XY network of six spins with a mode that reaches two spins

With Pauli matrices X, Y, Z, and no cut-off on the quanta, whose energy is the unit,
H = h + a†a + gV(a + a†), g = 0.5,
h = 0.5(Z₁ + Z₂ + Z₃ + Z₄ + Z₅ + Z₆) + 0.5(X₁X₂ + Y₁Y₂ + X₂X₃ + Y₂Y₃ + X₂X₄ + Y₂Y₄ + X₂X₅ + Y₂Y₅ + X₃X₄ + Y₃Y₄ + X₃X₅ + Y₃Y₅ + X₄X₅ + Y₄Y₅ + X₅X₆ + Y₅Y₆),
V = X₁ + X₅.
Enclose the lowest energy E.

Bounds are rounded outwards (lower ones down, upper ones up). Gaps come from the printed numbers.

h has the lowest level −3.889. With |A|² = A†A, dropping |a + gV|² leaves h − 0.25V² ≥ −4.496, where
V² = 2 + 2X₁X₅.
The bound ignores the commutators
C = [h, V] = i(Y₁ + Y₅) − i(Z₁Y₂ + Y₂Z₅ + Y₃Z₅ + Y₄Z₅ + Z₅Y₆),
D = [V, C] = −2(Z₁ + Z₅) − 2(Y₁Y₂ + Y₂Y₅ + Y₃Y₅ + Y₄Y₅ + Y₅Y₆),
C†C = 7 + 2(Y₁Y₅ + Z₁Z₅ + Y₂Y₃ + Y₂Y₄ + Y₂Y₆ + Y₃Y₄ + Y₃Y₆ + Y₄Y₆) − 2(Y₁Y₂Z₅ + Z₁Y₂Y₅ + Y₁Y₃Z₅ + Y₁Y₄Z₅ + Y₁Z₅Y₆) + 2(Z₁Y₂Y₃Z₅ + Z₁Y₂Y₄Z₅ + Z₁Y₂Z₅Y₆).

Eigenstates have ⟨[H, Va]⟩ = ⟨(C − V)a − gV²⟩ = 0. Adding cg times this and its adjoint turns the square into |a + g(1 − c)V − gcC|², and leaves h − g²[(1 + c²)V² − c(1 − c)D + c²C†C]. Its lowest level, a lower bound on E for any c, is at least −4.448 at c = 0.05, −4.419 at 0.1, −4.409 at 0.15, −4.419 at 0.2 and −4.449 at 0.25 (near the best of eleven values tried, 20 ms in all). For c = 0.15 the operator is
h − 0.255625V² + 0.031875D − 0.005625C†C = −0.550625 + 0.43625(Z₁ + Z₅) + 0.5(Z₂ + Z₃ + Z₄ + Z₆) + 0.5(X₁X₂ + X₂X₃ + X₂X₄ + X₂X₅ + X₃X₄ + X₃X₅ + X₄X₅ + X₅X₆) + 0.43625(Y₁Y₂ + Y₂Y₅ + Y₃Y₅ + Y₄Y₅ + Y₅Y₆) − 0.51125X₁X₅ − 0.01125(Y₁Y₅ + Z₁Z₅ + Y₂Y₆ + Y₃Y₆ + Y₄Y₆) + 0.48875(Y₂Y₃ + Y₂Y₄ + Y₃Y₄) + 0.01125(Y₁Y₂Z₅ + Z₁Y₂Y₅ + Y₁Y₃Z₅ + Y₁Y₄Z₅ + Y₁Z₅Y₆) − 0.01125(Z₁Y₂Y₃Z₅ + Z₁Y₂Y₄Z₅ + Z₁Y₂Z₅Y₆).

The adiabatic bound works with the coordinate q = (a + a†)/2 instead. The zero-point energy of an oscillator of frequency κ gives a†a ≥ (1 − κ²)q² − (1 − κ)/2, and what is left can be minimized at each q. The lowest level of h + qV is concave in q, so it lies above its chords, and its slope is at most 2 in size. At q = 0, ±0.2, …, ±1.2 it is at least −3.889, −4.006, −4.258, −4.567, −4.904, −5.257, −5.621. With κ = 0.25 the worst piece is −3.492 − 1.765q + 0.9375q² − 0.375, at q ≈ 0.941, so E ≥ −4.698. A finer and wider grid gives −4.697 at κ = 0.25, and a coherent state at q = 0.9 gives E ≤ −4.268.

Ritz gives −4.147 with 1 quantum, −4.265 with 2, −4.3274 with 4 and −4.3319518 with 8. From below, E ≥ x if every 64×64 pivot Fₙ = h + n − x − (n + 1)g²VFₙ₊₁⁻¹V is positive, where a completed square shows Fₙ ≥ n/2 for large n. With that and Ritz at 17 quanta, E is in [−4.3319540, −4.3319539] (0.1 s). Relative to the shift from h's level (≈ 0.443) the gaps are 37% (square), 17% (commutator) and 82% (adiabatic).

uncertified means | h | V² | D | C†C
lowest level at c = 0 | −3.77 | 2.90 | 4.62 | 6.38
at c = 0.15 | −3.72 | 3.07 | 4.13 | 6.60
Ritz state, with ⟨a†a⟩ ≈ 0.63 | −3.60 | 3.23 | 3.61 | 6.86

As g varies, with the lower bounds on the left:
g | square | commutator (c) | adiabatic (κ) | E | coherent state
0.125 | −3.920 | −3.912 (0.2) | −3.941 (0.9) | [−3.905, −3.904] | −3.888
0.25 | −4.017 | −3.987 (0.2) | −4.089 (0.7) | [−3.960, −3.959] | −3.888
0.375 | −4.199 | −4.139 (0.15) | −4.333 (0.45) | [−4.082, −4.081] | −3.973
0.5 | −4.496 | −4.409 (0.15) | −4.697 (0.25) | [−4.332, −4.331] | −4.268
0.75 | −5.521 | −5.430 (0.1) | −5.835 (0.1) | [−5.379, −5.378] | −5.363
1 | −7.166 | −7.088 (0.05) | −7.520 (0.05) | [−7.041, −7.040] | −7.033